A two-dimensional exciton with Rashba coupling in both bands

In effective atomic units, H = ½p² + 0.25(σ_xp_y − σ_yp_x) − 0.2(τ_xp_y − τ_yp_x) − 1/r describes the relative motion at zero total momentum, with Pauli matrices σ and τ for the two carriers and no exchange. Enclose E, the lowest level with J_z = L_z + (σ_z + τ_z)/2 = 1, in the 2D continuum.

Bounds are rounded outwards (lower ones down, upper ones up), and each ε up to which W ≥ 0 is proved is rounded down. Gaps and percentages come from the printed numbers.

Without the attraction, H₀ has the lowest band ½p² − √((0.45p_y)² + (0.45p_x)²). Its minimum is at |p| = 0.45, where the energy is E₀ = −0.45²/2 = −0.10125.

Absorbing the coupling into a matrix gauge field costs at most (0.2025 + 0.2025)/2, so the diamagnetic inequality gives E ≥ −2 − 0.2025 = −2.2025. Giving 0.405p² to the attraction puts its lowest level in this sector, n = 1/2, at −2/0.81. Then the band of H₀ − 0.405p² starts at −0.45²/0.38 = −81/152. Together, E ≥ −3.003. From above, the trial function e^(−λr) with n, m, spin = 1/2, 0, ↑↑ has ⟨H⟩ = 0.5λ² − 2λ, and λ = 2 gives E ≤ −2.

To prove E ≥ ε, show that H − ε has no negative eigenvalue. For a share t of the kinetic energy, write H − ε = [t(p² + λ²)/2 − 1/r] + W. The bracket is diagonal in the Sturmians, which are Coulomb functions with the common exponent λ and ⟨1/r⟩ = 1. Its entries are tλn − 1, with n = radial nodes + |m| + ½, so only the first few are negative. If W ≥ 0, then W ≥ WP(PWP)⁻¹PW for any projector P (Aronszajn), and with P on a few Sturmians that leaves a finite matrix. For one function φ, with w = ⟨s, Wφ⟩ on each Sturmian s, the determinant changes sign, so that one negative eigenvalue is lifted, if ⟨φ, Wφ⟩ + Σw²/(tλn − 1) < 0. Sturmians left out of a table have w = 0.

Take t = 0.8, λ = 2 and ε = −2.13. Then the band of H₀ − 0.4p² starts at −0.45²/0.4 = −0.50625. That is at least ε + tλ²/2 = −0.53, so W ≥ 0. For the single Sturmian φ with n, m, spin = 1/2, 0, ↑↑,
  Wφ = [0.2/r + 0.13 + 0.25(σ_xp_y − σ_yp_x) − 0.2(τ_xp_y − τ_yp_x)]φ.
The table has each operator's element between s and φ at λ = 1. By scaling, w is their sum with the weights 0.13/2 = 0.065, 0.25 and −0.2, plus 0.2 for s = φ.
s (n, m, spin) | overlap | σ_xp_y − σ_yp_x | τ_xp_y − τ_yp_x | w | tλn − 1 | w²/(tλn − 1)
1/2, 0, ↑↑ | 1/2 | 0 | 0 | 0.2325 | −0.2 | −0.2703
3/2, 0, ↑↑ | −1/2 | 0 | 0 | −0.03250 | 1.4 | 7.5e-4
3/2, 1, ↑↓ | 0 | 0 | √2/2 | −0.1414 | 1.4 | 0.01428
3/2, 1, ↓↑ | 0 | √2/2 | 0 | 0.1768 | 1.4 | 0.02233
The last column and ⟨φ, Wφ⟩ = 0.2325 add up to −4.4e-4 < 0. That lifts the bracket's only negative entry, so E ≥ −2.13.

A mixture φ = Σ c·s does better, at t = 0.79, λ = 2 and ε = −2.11. Then the band of H₀ − 0.395p² starts at −0.45²/0.42 = −27/56. That covers ε + tλ²/2 = −0.53. With ⟨X⟩ for ⟨s, Xφ⟩ at λ = 2,
  w = ⟨s, Wφ⟩ = 0.42·n·c + 0.11⟨1⟩ + 0.25⟨σ_xp_y − σ_yp_x⟩ − 0.2⟨τ_xp_y − τ_yp_x⟩.
s (n, m, spin) | c | ⟨1⟩ | ⟨σ_xp_y − σ_yp_x⟩ | ⟨τ_xp_y − τ_yp_x⟩ | w | tλn − 1 | w²/(tλn − 1)
1/2, 0, ↑↑ | 15 | 3.750 | −0.7071 | 0.7071 | 3.244 | −0.21 | −50.11
3/2, 0, ↑↑ | 0 | −3.750 | 0 | 0 | −0.4125 | 1.37 | 0.12
3/2, 1, ↑↓ | 1 | 0.75000 | 0 | 10.607 | −1.409 | 1.37 | 1.449
3/2, 1, ↓↑ | −1 | −0.7500 | 10.61 | 0 | 1.940 | 1.37 | 2.747
5/2, 0, ↑↑ | 0 | 0 | 0.7071 | −0.7071 | 0.3182 | 2.95 | 0.034
5/2, 1, ↑↓ | 0 | −0.4330 | 0 | 0 | −0.04763 | 2.95 | 7.7e-4
5/2, 1, ↓↑ | 0 | 0.4330 | 0 | 0 | 0.04763 | 2.95 | 7.7e-4
5/2, 2, ↓↓ | 0 | 0 | 1.732 | −1.732 | 0.7794 | 2.95 | 0.21
Here Σ cw = 45.31 and the last column sums to −45.55. Their total is negative, so E ≥ −2.11.

Now P takes all Sturmians with n ≤ N. The upper bound is Rayleigh–Ritz's in the same shells, with its own λ, and both are checked in interval arithmetic.
N | functions | λ | t | lower | upper | gap/binding | seconds, given λ
1/2 | 1 | 2.1 | 0.76 | −2.130 | −2.00 | 0.065 | 0.007
3/2 | 4 | 2.1 | 0.76 | −2.10457 | −2.1000 | 0.0023 | 0.008
5/2 | 8 | 2.1 | 0.76 | −2.1041817 | −2.104143 | 1.9e-5 | 0.007
9/2 | 16 | 2.1 | 0.76 | −2.1041765241 | −2.1041765150 | 4.5e-9 | 0.008
The binding energy obeys 2.0029265150 ≤ E₀ − E ≤ 2.0029265241, and relative gaps use its lower end. The earlier lower bounds fall short of the best upper one by 4.9% (diamagnetic inequality), 45% (shared kinetic energy), 1.3% (one-function projection) and 0.29% (mixture).

Perturbation theory from −2 adds −0.1025 (|m| = 1) at second order. Its total, −2.10250, is above the best upper bound by 0.084% of the binding energy.

At N = 5/2 and λ = 2.1, a small t leaves more Sturmians with tλn < 1, and a large t makes W ≥ 0 fail sooner:
t | 1/(tλ) | W ≥ 0 is proved up to ε = | lower
0.08 | 5.95 | −0.287 | none found
0.2 | 2.38 | −0.568 | −2.10457
0.4 | 1.19 | −1.051 | −2.104244
0.76 | 0.627 | −2.098 | −2.1041817
0.88 | 0.541 | −2.785 | −2.785

The best Ritz function's moments (uncertified), with the first trial's in brackets, are ⟨1/r⟩ ≈ 4.00 (4.00), ⟨r⟩ ≈ 0.501 (0.500), ⟨σ_xp_y − σ_yp_x⟩ ≈ −0.510 (0), ⟨τ_xp_y − τ_yp_x⟩ ≈ 0.420 (0), ⟨σ_z⟩ ≈ 0.953 (1.00) and ⟨σ·τ⟩ ≈ 0.853 (1.00). The weights of abs(m) = 0, 1 and 2 are 0.9617, 0.0372 and 0.0011.

Other levels, bounded the same way:
sector | level | lower | upper | level − E ≥ | ≤
J_z = 0, even mirror parity | 1 | −2.0025 | −2.0024 | 0.1016 | 0.1018
J_z = 0, odd mirror parity | 1 | −2.1958 | −2.1957 | −0.0917 | −0.0915
J_z = 2 | 1 | −0.4067 | −0.4066 | 1.6974 | 1.6976

Varying a factor on the coupling:
factor | E₀ | binding at least | at most
0.3 | −0.009113 | 2.0001 | 2.0002
0.7 | −0.04961 | 2.0010 | 2.0011
1 | −0.10125 | 2.0029 | 2.0030
1.4 | −0.1985 | 2.0085 | 2.0086